One electron in H₅⁴⁺, with neighbouring nuclei 1.65 bohr apart

Nuclei of charges 1, 1, 1, 1 and 1 are fixed with the last four 1.65 bohr from the first, in tetrahedral directions. In atomic units and in the continuum, an electron has h = −∇²/2 − Σ Zₖ/rₖ. Bound its lowest level E.

Final and intermediate bounds are rounded outwards (lower ones down, upper ones up), with their coefficients and those of P rounded in the safe direction and distances between nuclei down. Gaps come from the printed bounds.

1. The united atom. With kinetic shares 1/5, 1/5, 1/5, 1/5, 1/5, h is an average of atoms of charge 5, so E ≥ −5²/2 = −12.5.

2. One function on each nucleus. With K = (κ² − ∇²)/2, each 1/rₖ is K/κ on e^(−κrₖ) and at most K/(2κ) on its K-orthogonal complement (Coulomb Sturmians). In K's inner product their normalized overlap is S = (1 + κd)e^(−κd) at distance d. So h's nth level is at least −κ²/2 if Σ Zₖ + λₙ ≤ 2κ, where λₙ is the nth largest eigenvalue of SₖₗZₗ.
At κ = 3.05, S is at most 0.0394 (d = 1.65) and 0.0025 (d = 1.65√(8/3)), and λ₁ is at most the largest row sum with the weights 1, 0.52, 0.52, 0.52, 0.52:
nucleus 1: 1 + 2.08·0.0394 ≤ 1.082
nuclei 2, 3, 4 and 5: 1 + (0.0394 + 1.56·0.0025)/0.52 ≤ 1.084
As 5 + 1.084 ≤ 2·3.05, E ≥ −3.05²/2 ≥ −4.652.

3. Sharing between pairs of nuclei. Take a charge 1/4 from each end of 1–2, 1–3, 1–4, 1–5 and a charge 1/4 from each end of 2–3, 2–4, 2–5, 3–4, 3–5, 4–5, and share the kinetic energy in proportion to charge. That makes h an average of diatomics h′ with charges 5/2 and 5/2. Rounding a length down only lowers the lowest level of h′ (Lieb and Simon). Let R be a diatomic's length, and r₁ and r₂ the distances to its ends. Put ξ = (r₁ + r₂)/R, η = (r₂ − r₁)/R, x = η² and ψ = (ξ + c)^σ·e^(−pξ)P(x), with σ = 5R/(2p) − 1. Then h′ψ/ψ + 2p²/R² = (GP/P − f)/(2r₁r₂), where y = 1/(ξ + c),
f = σ[2pc + σ + 1 − 2(p(c² − 1) + cσ)y + (σ − 1)(c² − 1)y²] and GP = (1 − x)(p²P − 2P′ − 4xP″) + 4xP′.
By Barta's inequality, P > 0 and GP ≥ P·max f prove that h′ is at least −2p²/R². P comes from the power series, and a polynomial is nonnegative on [0, 1] if its coefficients' running sums are.
R = 1.65, p = 2.59: σ = 8.25/5.18 − 1 ≈ 0.59266, and c = 0.896 gives f ≤ 3.695 − 0.024y + 0.048y² ≤ 3.696 for 0 < y ≤ 1/1.896. P = 1 + 1.506x + 0.572x² + 0.102x³ has GP − 3.696P = 0.0001 + 0.0001226x + 0.0005226x² + 0.754201x³ − 0.6842262x⁴, with running sums 0.0001, 0.0002226, 0.0007452, 0.7549462, 0.07072. So h′ ≥ −2·2.59²/1.65² ≥ −4.928.
R = 2.69, p = 3.86: σ = 13.45/7.72 − 1 ≈ 0.74223, and c = 0.9 gives f ≤ 6.451 + 0.098y + 0.037y² ≤ 6.513 for 0 < y ≤ 1/1.9. P = 1 + 4.193x + 3.785x² + 1.499x³ + 0.341x⁴ has GP − 6.513P = 0.0006 + 0.0034138x − 0.0007418x² + 0.0385274x³ + 5.0773302x⁴ − 5.0807636x⁵, with running sums 0.0006, 0.0040138, 0.003272, 0.0417994, 5.1191296, 0.038366. So h′ ≥ −2·3.86²/2.69² ≥ −4.119.
Hence E ≥ −0.4·4.928 − 0.6·4.119 ≥ −4.443.

4. A trial state. Put (2 + s)e^(−s) at nucleus 1, with s = 1.7r. Its kinetic energy is (7/26)·1.7², and its potential is 1.7·v(s), with v = 1/s − (1/s + 33/26 + 7s/13 + s²/13)e^(−2s).
Charge 1 at the centre: v = 19/26.
Charge 4 at distance 1.65: s = 2.805 and v ≥ 0.34280.
So E ≤ (7/26)·1.7² − 1.7·(19/26 + 4·0.34280) ≤ −2.795.

Result: −4.443 ≤ E ≤ −2.795. Relative to the trial state's total binding, 2.795, the gaps are 347% (united atom), 66.4% (Sturmians) and 59.0% (pairs of nuclei). The nuclei repel by 4/1.65 + 6/(1.65√(8/3)) ≥ 4.651, so the total is at least 0.208, above the −1/2 of separated nuclei.

Second case. Nuclei of charges 1, 1, 1, 1 and 1 are fixed with the last four 2 bohr from the first, in tetrahedral directions.

1. The united atom. As in the last case.

2. One function on each nucleus.
At κ = 3.02, S is at most 0.0168 (d = 2) and 0.0006 (d = 2√(8/3)), and λ₁ is at most the largest row sum with the weights 1, 0.51, 0.51, 0.51, 0.51:
nucleus 1: 1 + 2.04·0.0168 ≤ 1.035
nuclei 2, 3, 4 and 5: 1 + (0.0168 + 1.53·0.0006)/0.51 ≤ 1.035
As 5 + 1.035 ≤ 2·3.02, E ≥ −3.02²/2 ≥ −4.561.

3. Sharing between pairs of nuclei. Take a charge 1/4 from each end of 1–2, 1–3, 1–4, 1–5 and a charge 1/4 from each end of 2–3, 2–4, 2–5, 3–4, 3–5, 4–5, and share the kinetic energy in proportion to charge. That makes h an average of diatomics h′ with charges 5/2 and 5/2. Rounding a length down only lowers the lowest level of h′ (Lieb and Simon).
R = 2, p = 3.02: σ = 10/6.04 − 1 ≈ 0.65563, and c = 0.9 gives f ≤ 4.650 − 0.021y + 0.043y² ≤ 4.651 for 0 < y ≤ 1/1.9. P = 1 + 2.234x + 1.189x² + 0.29x³ has GP − 4.651P = 0.0014 + 0.0002396x + 0.019143x² + 2.6319704x³ − 2.644916x⁴, with running sums 0.0014, 0.0016396, 0.0207826, 2.652753, 0.007837. So h′ ≥ −2·3.02²/2² ≥ −4.561.
R = 3.26, p = 4.57: σ = 16.3/9.14 − 1 ≈ 0.78337, and c = 0.9 gives f ≤ 7.842 + 0.256y + 0.033y² ≤ 7.986 for 0 < y ≤ 1/1.9. P = 1 + 6.44x + 8.4x² + 4.72x³ + 1.49x⁴ + 0.31x⁵ has GP − 7.986P = 0.0189 + 0.024016x + 0.252004x² + 0.249648x³ + 0.022633x⁴ + 6.980158x⁵ − 6.474319x⁶, with running sums 0.0189, 0.042916, 0.29492, 0.544568, 0.567201, 7.547359, 1.07304. So h′ ≥ −2·4.57²/3.26² ≥ −3.931.
Hence E ≥ −0.4·4.561 − 0.6·3.931 = −4.183.

4. A trial state. Put (2 + s)e^(−s) at nucleus 1, with s = 1.6r. Its kinetic energy is (7/26)·1.6², and its potential is 1.6·v(s), with v = 1/s − (1/s + 33/26 + 7s/13 + s²/13)e^(−2s).
Charge 1 at the centre: v = 19/26.
Charge 4 at distance 2: s = 3.2 and v ≥ 0.30570.
So E ≤ (7/26)·1.6² − 1.6·(19/26 + 4·0.30570) ≤ −2.436.

Result: −4.183 ≤ E ≤ −2.436. Relative to the trial state's total binding, 2.436, the gaps are 413% (united atom), 87.2% (Sturmians) and 71.7% (pairs of nuclei). The nuclei repel by 4/2 + 6/(2√(8/3)) ≥ 3.837, so the total is at least −0.346, above the −1/2 of separated nuclei.

Third case. Nuclei of charges 1, 1, 1, 1 and 1 are fixed with the last four 3 bohr from the first, in tetrahedral directions.

1. The united atom. As in the last case.

2. One function on each nucleus.
At κ = 3.01, S is at most 0.0013 (d = 3) and 0.0001 (d = 3√(8/3)), and λ₁ is at most the largest row sum with the weights 1, 0.5, 0.5, 0.5, 0.5:
nucleus 1: 1 + 2·0.0013 ≤ 1.003
nuclei 2, 3, 4 and 5: 1 + (0.0013 + 1.5·0.0001)/0.5 ≤ 1.003
As 5 + 1.003 ≤ 2·3.01, E ≥ −3.01²/2 ≥ −4.531.

3. A ball around each nucleus. For any vector field F, −∇² ≥ div F − F². Take F outward, of size Z(1 − x²) with x = r/a, in disjoint balls of radius a, and zero outside. In a ball that leaves the potential −W, with W ≤ Z²(1 − x²)²/2 + 2Zx/a + Σ Zₖ/(dₖ − ax), summed over the other nuclei at distances dₖ. That sum is convex, so it lies below its chord. The resulting quartic is convex for x ≥ 0.6, and below that x² − x⁴/2 ≥ 0.82x². Outside the balls the attraction is harmonic, so it peaks on a surface, where it's below W. Hence E ≥ −max W.
Nucleus 1, a = 1.5: the chord runs from 4/3 ≤ 1.334 to 4/1.5 ≤ 2.667, so
W ≤ 1.834 + 2.667x − x² + x⁴/2 ≤ max(1.834 + 0.6·2.667 − 0.36·0.82, 4.001) = 4.001.
Nuclei 2, 3, 4 and 5, a = 1.5: the chord runs from 1/3 + 3/4.898 ≤ 0.9459 to 1/1.5 + 3/3.398 ≤ 1.550, so
W ≤ 1.4459 + 1.938x − x² + x⁴/2 ≤ max(1.4459 + 0.6·1.938 − 0.36·0.82, 2.8839) ≤ 2.884.
So E ≥ −4.001.

4. A trial state. Put e^(−s) at nucleus 1, with s = 1.05r. Its kinetic energy is (1/2)·1.05², and its potential is 1.05·v(s), with v = 1/s − (1/s + 1)e^(−2s).
Charge 1 at the centre: v = 1.
Charge 4 at distance 3: s = 3.15 and v ≥ 0.31504.
So E ≤ (1/2)·1.05² − 1.05·(1 + 4·0.31504) ≤ −1.821.

Result: −4.001 ≤ E ≤ −1.821. Relative to the trial state's total binding, 1.821, the gaps are 586% (united atom), 149% (Sturmians) and 120% (balls). The nuclei repel by 4/3 + 6/(3√(8/3)) ≥ 2.558, so the total is at least −1.443, which doesn't exclude binding below −1/2.